Anticommuting sets for a compass model on an infinite decorated chain of three sites per cell

Each site has a spin ½ with Pauli matrices X, Y, Z, and a string is a product of these. H is the sum of h over all shifts of the site numbers by multiples of 3. Enclose the ground-state energy per cell, e₀, for
  (a) h = −3Z₁Z₂ − 3X₁X₅ − 3Y₂Y₃ − X₂X₅ − Z₂Z₆ − 2X₃X₆
  (b) h = −Z₁Z₂ − Y₁Y₅ − X₂X₃ − Z₂Z₅ − X₂X₆ − Z₃Z₆
  (c) h = Y₁Y₂ + 2X₁X₅ + 2Z₂Z₃ + X₂X₅ + 2Z₂Z₆ + 2X₃X₆

Bounds are rounded outwards (lower ones down, upper ones up). Percentages come from the rounded numbers as printed.

(a) Giving each term its own lowest eigenvalue, e₀ ≥ −13. After averaging the state over shifts, a string and its shifts have the same mean. These terms anticommute:
  Z₁Z₂ with X₁X₅, Y₂Y₃, X₂X₅
  X₁X₅ with Z₄Z₅, Y₅Y₆, Z₅Z₉
  Y₂Y₃ with X₂X₅, Z₂Z₆, X₃X₆
  X₂X₅ with Z₂Z₆, Z₄Z₅, Y₅Y₆, Z₅Z₉
  Z₂Z₆ with X₃X₆, Y₅Y₆, X₆X₉
  X₃X₆ with Y₅Y₆
A sum Σ aP of mutually anticommuting strings squares to Σ a², so it is at least −√(Σ a²). Splitting the terms into such groups,
  −3X₁X₅ − 3Z₄Z₅ − 3Y₅Y₆ ≥ −√(9 + 9 + 9) = −3√3
  −2X₃X₆ − Z₂Z₆ ≥ −√(4 + 1) = −√5
  −X₂X₅ ≥ −1
and e₀ ≥ −1 − 3√3 − √5 ≥ −8.4323.

Putting a = ⟨P⟩ gives Σ⟨P⟩² ≤ 1 on any such set. These inequalities can be added with weights, even where the sets overlap. The weighted sets
  1 × {Z₁Z₂, Y₂Y₃, X₂X₅}
  2 × {Y₂Y₃, Z₂Z₆, X₃X₆}
  3 × {X₁X₅, Z₄Z₅, Y₅Y₆}
add up to 4⟨Z₁Z₂⟩² + 3⟨X₁X₅⟩² + 6⟨Y₂Y₃⟩² + ⟨X₂X₅⟩² + 2⟨Z₂Z₆⟩² + 2⟨X₃X₆⟩² ≤ 6. By Cauchy–Schwarz, with each squared coupling divided by its coefficient in that sum,
  ⟨h⟩² ≤ 6·(9/4 + 9/3 + 9/6 + 1 + 1/2 + 4/2) = 123/2,
so e₀ ≥ −√246/2 ≥ −7.8422.

For an upper bound, take these blocks side by side (unnormalized, with Z = 1 on ↑), repeated every three sites:
  3|↑↑⟩ + 2|↑↓⟩ + 2|↓↑⟩ + 3|↓↓⟩ on sites 1 and 2, with ⟨X₁⟩ = ⟨X₂⟩ = 12/13, ⟨Y₂⟩ = ⟨Z₂⟩ = 0, ⟨Z₁Z₂⟩ = 5/13
  |↑⟩ − |↓⟩ on site 3, with ⟨X₃⟩ = −1, ⟨Y₃⟩ = ⟨Z₃⟩ = 0
A term's mean is the product of its parts' means in the blocks. This gives ⟨h⟩ = −3·(5/13) − 3·(12/13)·(12/13) − (12/13)·(12/13) − 2·(−1)·(−1) = −1109/169 ≤ −6.5621.

Hence −7.8422 ≤ e₀ ≤ −6.5621, a gap of 20% of the trial energy's depth below the spectrum's mean (at 0). A ring of 12 sites gives −7.207 (uncertified).

(b) Term by term, e₀ ≥ −6. These terms anticommute:
  Z₁Z₂ with Y₁Y₅, X₂X₃, X₂X₆
  Y₁Y₅ with Z₂Z₅, Z₄Z₅, X₅X₆, Z₅Z₈, X₅X₉
  X₂X₃ with Z₂Z₅, Z₃Z₆
  Z₂Z₅ with X₂X₆, X₅X₆, X₅X₉
  X₂X₆ with Z₃Z₆, Z₆Z₉
  Z₃Z₆ with X₅X₆
Grouping the terms,
  −X₂X₃ − Z₃Z₆ ≥ −√(1 + 1) = −√2
  −Z₂Z₅ − Y₁Y₅ − X₅X₉ ≥ −√(1 + 1 + 1) = −√3
  −Z₁Z₂ ≥ −1
and e₀ ≥ −1 − √2 − √3 ≥ −4.1463.

The weighted sets
  2 × {Y₁Y₅, Z₂Z₅, X₅X₆}
  1 × {Y₁Y₅, Z₄Z₅, X₅X₆}
  2 × {X₂X₆, Z₃Z₆}
  1 × {Y₁Y₅, Z₄Z₅, X₅X₉}
add up to 2⟨Z₁Z₂⟩² + 4⟨Y₁Y₅⟩² + 3⟨X₂X₃⟩² + 2⟨Z₂Z₅⟩² + 3⟨X₂X₆⟩² + 2⟨Z₃Z₆⟩² ≤ 6. By Cauchy–Schwarz,
  ⟨h⟩² ≤ 6·(1/2 + 1/4 + 1/3 + 1/2 + 1/3 + 1/2) = 29/2,
so e₀ ≥ −√58/2 ≥ −3.8079.

For an upper bound, take the state, repeated every three sites:
  7|↑↑↓⟩ + |↑↓↑⟩ − |↓↓↓⟩ on sites 1, 5 and 9, with ⟨Z₁⟩ = 49/51, ⟨X₅⟩ = ⟨X₉⟩ = 0, ⟨Z₅⟩ = 47/51, ⟨Z₉⟩ = −49/51, ⟨Y₁Y₅⟩ = ⟨X₅X₉⟩ = 14/51
This gives ⟨h⟩ = −(49/51)·(47/51) − 14/51 − (47/51)·(47/51) − 14/51 − (−49/51)·(−49/51) = −8341/2601 ≤ −3.2068.

Hence −3.8079 ≤ e₀ ≤ −3.2068, a gap of 19% of the trial energy's depth below the spectrum's mean (at 0). A ring of 12 sites gives −3.369.

(c) Term by term, e₀ ≥ −10. These terms anticommute:
  Y₁Y₂ with X₁X₅, Z₂Z₃, X₂X₅, Z₂Z₆
  X₁X₅ with Y₄Y₅, Z₅Z₆, Z₅Z₉
  Z₂Z₃ with X₂X₅, X₃X₆
  X₂X₅ with Z₂Z₆, Y₄Y₅, Z₅Z₆, Z₅Z₉
  Z₂Z₆ with X₃X₆, X₆X₉
  X₃X₆ with Z₅Z₆
Grouping the terms,
  2Z₂Z₃ + 2X₃X₆ ≥ −√(4 + 4) = −2√2
  2X₁X₅ + Y₄Y₅ + 2Z₅Z₉ ≥ −√(4 + 1 + 4) = −3
  X₂X₅ ≥ −1
and e₀ ≥ −4 − 2√2 ≥ −6.8285.

The weighted sets
  2 × {Y₁Y₂, Z₂Z₃, X₂X₅}
  3 × {Z₂Z₃, X₃X₆}
  1 × {Z₂Z₆, X₃X₆}
  4 × {X₁X₅, Y₄Y₅, Z₅Z₉}
add up to 6⟨Y₁Y₂⟩² + 4⟨X₁X₅⟩² + 5⟨Z₂Z₃⟩² + 2⟨X₂X₅⟩² + 5⟨Z₂Z₆⟩² + 4⟨X₃X₆⟩² ≤ 10. By Cauchy–Schwarz,
  ⟨h⟩² ≤ 10·(1/6 + 4/4 + 4/5 + 1/2 + 4/5 + 4/4) = 128/3,
so e₀ ≥ −8√6/3 ≥ −6.5320.

For an upper bound, take these blocks side by side, repeated every six sites:
  5|↑↑↑⟩ + 6|↑↑↓⟩ − 7|↑↓↑⟩ − 5|↑↓↓⟩ + 5|↓↑↑⟩ + 6|↓↑↓⟩ − 7|↓↓↑⟩ − 5|↓↓↓⟩ on sites 1, 5 and 6, with ⟨Y₁⟩ = ⟨Y₅⟩ = 0, ⟨X₅⟩ = ⟨X₁X₅⟩ = −26/27, ⟨Z₅⟩ = −13/135, ⟨X₆⟩ = 26/27, ⟨Z₆⟩ = 13/135, ⟨Z₅Z₆⟩ = −7/27
  5|↑↑↑⟩ − 6|↑↑↓⟩ + 7|↑↓↑⟩ − 5|↑↓↓⟩ − 5|↓↑↑⟩ + 6|↓↑↓⟩ − 7|↓↓↑⟩ + 5|↓↓↓⟩ on sites 4, 8 and 9, with ⟨Y₄⟩ = ⟨Y₈⟩ = 0, ⟨X₈⟩ = 26/27, ⟨Z₈⟩ = −13/135, ⟨X₉⟩ = ⟨X₄X₈⟩ = −26/27, ⟨Z₉⟩ = 13/135, ⟨Z₈Z₉⟩ = −7/27
The terms of h and of its shift by 3 give e₀ ≤ [2·(−26/27) + 2·(−7/27) + (26/27)·(−26/27) + 2·(−13/135)·(13/135) + 2·(−26/27)·(26/27) + 2·(−26/27) + 2·(−7/27) + (−26/27)·(26/27) + 2·(−13/135)·(13/135) + 2·(26/27)·(−26/27)]/2 ≤ −5.2448.

Hence −6.5320 ≤ e₀ ≤ −5.2448, a gap of 25% of the trial energy's depth below the spectrum's mean (at 0). A ring of 12 sites gives −5.707.